Order of two Bloch levels at L in a face-centred cubic lattice with space group Fm3̄m

A particle in the infinite continuum has H = −∇² + V, with

V = −4 C₁ + 4 C₂
C₁ = cos x cos y cos z
C₂ = cos 2x cos 2y cos 2z

Lengths are in units of a/2π and energies of (2πħ/a)²/2m, for a cube of side a. Reciprocal vectors G = (h, j, l) have integer entries that are all even or all odd, and |G|² = h² + j² + l².

At Bloch vector k = (1/2, 1/2, 1/2), sector A is even under (x, y, z) → (y, x, z), and odd under (−z, −y, −x). Sector B is even under (z, y, x) and (−x, −z, −y). Bound their lowest levels, E_A and E_B, and Δ = E_B − E_A. “+ cyclic” adds the two images, under x → y → z → x, of all the terms before it in its sum.

Bounds are rounded outwards (lower ones down, upper ones up). Percentages, and bounds on Δ for this V, come from the printed numbers.

Term by term V ≥ −(4×1 + 4×1) = −8, and subdividing the cell proves V ≥ v = −4.51.

Sector A has symmetrized waves of kinetic energy 0.75, 2.75, 4.75, …, of which 13 are needed.

function | kinetic energy t | mean square
f₁ = sin(x/2 + y/2 + z/2) | 0.75 | 1/2
f₂ = sin(3x/2 − y/2 − z/2) + cyclic | 2.75 | 3/2
f₃ = sin(3x/2 + 3y/2 − z/2) + cyclic | 4.75 | 3/2
f₄ = sin(5x/2 + y/2 + z/2) + cyclic | 6.75 | 3/2
f₅ = sin(3x/2 + 3y/2 + 3z/2) | 6.75 | 1/2
f₆ = sin(5x/2 − 3y/2 + z/2) + sin(5x/2 + y/2 − 3z/2) + cyclic | 8.75 | 3
f₇ = sin(5x/2 − 3y/2 − 3z/2) + cyclic | 10.75 | 3/2
f₈ = sin(5x/2 + 5y/2 + z/2) + cyclic | 12.75 | 3/2
f₉ = sin(5x/2 + 5y/2 − 3z/2) + cyclic | 14.75 | 3/2
f₁₀ = sin(7x/2 + 3y/2 + 3z/2) + cyclic | 16.75 | 3/2
f₁₁ = sin(5x/2 + 5y/2 + 5z/2) | 18.75 | 1/2
f₁₂ = sin(7x/2 − 5y/2 + 3z/2) + sin(7x/2 + 3y/2 − 5z/2) + cyclic | 20.75 | 3
f₁₃ = sin(7x/2 − 5y/2 − 5z/2) + cyclic | 24.75 | 3/2

C₁f₁ = −(1/8) f₁ + (1/8) f₂ + (1/8) f₃ + (1/8) f₅
C₂f₁ = −(1/8) f₅ + (1/8) f₇ + (1/8) f₉ + (1/8) f₁₁
Vf₁ = 0.5 f₁ − 0.5 f₂ − 0.5 f₃ − f₅ + 0.5 f₇ + 0.5 f₉ + 0.5 f₁₁
C₁f₂ = (3/8) f₁ − (1/4) f₂ − (1/8) f₃ + (1/8) f₄ + (1/8) f₆ + (1/8) f₇
C₂f₂ = (1/8) f₃ − (1/8) f₆ − (1/8) f₈ + (1/8) f₁₀ + (1/8) f₁₂ + (1/8) f₁₃
Vf₂ = −1.5 f₁ + f₂ + f₃ − 0.5 f₄ − f₆ − 0.5 f₇ − 0.5 f₈ + 0.5 f₁₀ + 0.5 f₁₂ + 0.5 f₁₃

So f₁ has energy θ = 0.75 + 0.5 = 1.25, and squared couplings (after normalization) w₂ = 0.5²×3 = 0.75, w₃ = 0.5²×3 = 0.75, w₅ = 1² = 1, w₇ = 0.5²×3 = 0.75, w₉ = 0.5²×3 = 0.75 and w₁₁ = 0.5² = 0.25. Orthogonal to f₁ and f₂, H ≥ t + v ≥ 4.75 − 4.51 = 0.24. So E = −0.47 is a lower bound if the Schur complement of H − E on f₁ and f₂ is nonnegative. Each other function lowers that by at most the product of its couplings over t + v − E, which leaves 1/2 × [[a, b], [b, c]], with
a = 1.72 − 0.75/0.71 − 1/2.71 − 0.75/6.71 − 0.75/10.71 − 0.25/14.71 ≥ 0.095
c = 12.66 − 3/0.71 − 0.75/2.71 − 6/4.71 − 0.75/6.71 − 0.75/8.71 − 0.75/12.71 − 1.5/16.71 − 0.75/20.71 ≥ 6.501
|b| = |−1.5 + 1.5/0.71 + 0.75/6.71| ≤ 0.725
As a > 0 and ac ≥ b², E_A ≥ −0.47. From above, f₁ + u f₂ has energy (1.25 − 3 u + 11.25 u²)/(1 + 3 u²), and u = 0.18 gives E_A ≤ 0.98.

Sector B starts at t = 0.75, 2.75, 4.75, …, of which 13 are needed.

function | t | mean square
g₁ = cos(x/2 + y/2 + z/2) | 0.75 | 1/2
g₂ = cos(3x/2 − y/2 − z/2) + cyclic | 2.75 | 3/2
g₃ = cos(3x/2 + 3y/2 − z/2) + cyclic | 4.75 | 3/2
g₄ = cos(5x/2 + y/2 + z/2) + cyclic | 6.75 | 3/2
g₅ = cos(3x/2 + 3y/2 + 3z/2) | 6.75 | 1/2
g₆ = cos(5x/2 − 3y/2 + z/2) + cos(5x/2 + y/2 − 3z/2) + cyclic | 8.75 | 3
g₇ = cos(5x/2 − 3y/2 − 3z/2) + cyclic | 10.75 | 3/2
g₈ = cos(5x/2 + 5y/2 + z/2) + cyclic | 12.75 | 3/2
g₉ = cos(5x/2 + 5y/2 − 3z/2) + cyclic | 14.75 | 3/2
g₁₀ = cos(7x/2 + 3y/2 + 3z/2) + cyclic | 16.75 | 3/2
g₁₁ = cos(5x/2 + 5y/2 + 5z/2) | 18.75 | 1/2
g₁₂ = cos(7x/2 − 5y/2 + 3z/2) + cos(7x/2 + 3y/2 − 5z/2) + cyclic | 20.75 | 3
g₁₃ = cos(7x/2 − 5y/2 − 5z/2) + cyclic | 24.75 | 3/2

C₁g₁ = (1/8) g₁ + (1/8) g₂ + (1/8) g₃ + (1/8) g₅
C₂g₁ = (1/8) g₅ + (1/8) g₇ + (1/8) g₉ + (1/8) g₁₁
Vg₁ = −0.5 g₁ − 0.5 g₂ − 0.5 g₃ + 0.5 g₇ + 0.5 g₉ + 0.5 g₁₁
C₁g₂ = (3/8) g₁ + (1/4) g₂ + (1/8) g₃ + (1/8) g₄ + (1/8) g₆ + (1/8) g₇
C₂g₂ = (1/8) g₃ + (1/8) g₆ + (1/8) g₈ + (1/8) g₁₀ + (1/8) g₁₂ + (1/8) g₁₃
Vg₂ = −1.5 g₁ − g₂ − 0.5 g₄ − 0.5 g₇ + 0.5 g₈ + 0.5 g₁₀ + 0.5 g₁₂ + 0.5 g₁₃

Here θ = 0.75 − 0.5 = 0.25, and w₂ = 0.5²×3 = 0.75, w₃ = 0.5²×3 = 0.75, w₇ = 0.5²×3 = 0.75, w₉ = 0.5²×3 = 0.75 and w₁₁ = 0.5² = 0.25. Keeping g₁ and g₂, with E = −0.88 below 4.75 − 4.51:
a = 1.13 − 0.75/1.12 − 0.75/7.12 − 0.75/11.12 − 0.25/15.12 ≥ 0.271
c = 7.89 − 0.75/3.12 − 0.75/7.12 − 0.75/9.12 − 0.75/13.12 − 1.5/17.12 − 0.75/21.12 ≥ 7.281
|b| = |−1.5 + 0.75/7.12| ≤ 1.395
As a > 0 and ac ≥ b², E_B ≥ −0.88. From above, g₁ + u g₂ has energy (0.25 − 3 u + 5.25 u²)/(1 + 3 u²), and u = 0.26 gives E_B ≤ −0.14.

So far −1.86 ≤ Δ ≤ 0.33, which leaves the order open. Now let P project on a sector's n functions of least kinetic energy, listed above or not. Ritz's upper bound ignores the rest. Schur's lower bound keeps the couplings to them, but lowers V to −4.51 among them. Aronszajn's lowers W = V + 4.51 ≥ 0 to WP(PWP)⁻¹PW, and also bounds the second level, which Temple's inequality needs.

sector | n | Ritz (upper) | Schur | Aronszajn | Temple | (upper − best lower)/splitting | time
A | 1 | 1.25 | −2.06 | −1.87 | no bound | 330% | 4 ms
A | 3 | 0.90 | 0.16 | 0.26 | −1.61 | 68% | 4 ms
A | 7 | 0.632 | 0.548 | 0.550 | 0.237 | 8.7% | 4 ms
A | 16 | 0.5759 | 0.5705 | 0.5707 | 0.5257 | 0.55% | 4 ms
A | 39 | 0.571438 | 0.571381 | 0.571381 | 0.570372 | 0.0060% | 5 ms
A | 86 | 0.57138673 | 0.57138660 | 0.57138660 | 0.57138274 | 1.4×10⁻⁵% | 15 ms
B | 1 | 0.25 | −2.16 | −1.94 | no bound | 232% | 5 ms
B | 3 | −0.27 | −0.43 | −0.43 | −0.98 | 17% | 5 ms
B | 7 | −0.313 | −0.393 | −0.390 | −0.750 | 8.1% | 5 ms
B | 16 | −0.3709 | −0.3747 | −0.3746 | −0.4072 | 0.39% | 5 ms
B | 39 | −0.374041 | −0.374081 | −0.374081 | −0.374830 | 0.0042% | 9 ms
B | 86 | −0.37407757 | −0.37407765 | −0.37407765 | −0.37408016 | 8.5×10⁻⁶% | 19 ms

Hence −0.94546438 ≤ Δ ≤ −0.94546417, and B is lower. Among all the levels at this k (uncertified), E_A is band 2 and E_B is band 1.

First-order perturbation theory gives Δ = −1. Second order gives 1.25 − 0.75/2 − 0.75/4 − 1/6 − 0.75/10 − 0.75/14 − 0.25/18 ≈ 0.378 for A, which is provably too low, by about 20% of |Δ|. For B it gives 0.25 − 0.75/2 − 0.75/4 − 0.75/10 − 0.75/14 − 0.25/18 ≈ −0.455, which is provably too low, by about 8.6% of |Δ|.

With λV in place of V, the two unrounded second-order sums predict Δ ≈ −λ + 0.1667 λ².

λ | predicted | certified Δ
−1 | 1.17 | [1.54, 1.55]
0.25 | −0.240 | [−0.244, −0.243]
0.5 | −0.458 | [−0.484, −0.483]
1 | −0.833 | [−0.946, −0.945]
2 | −1.33 | [−1.60, −1.59]
4 | −1.33 | [−1.80, −1.79]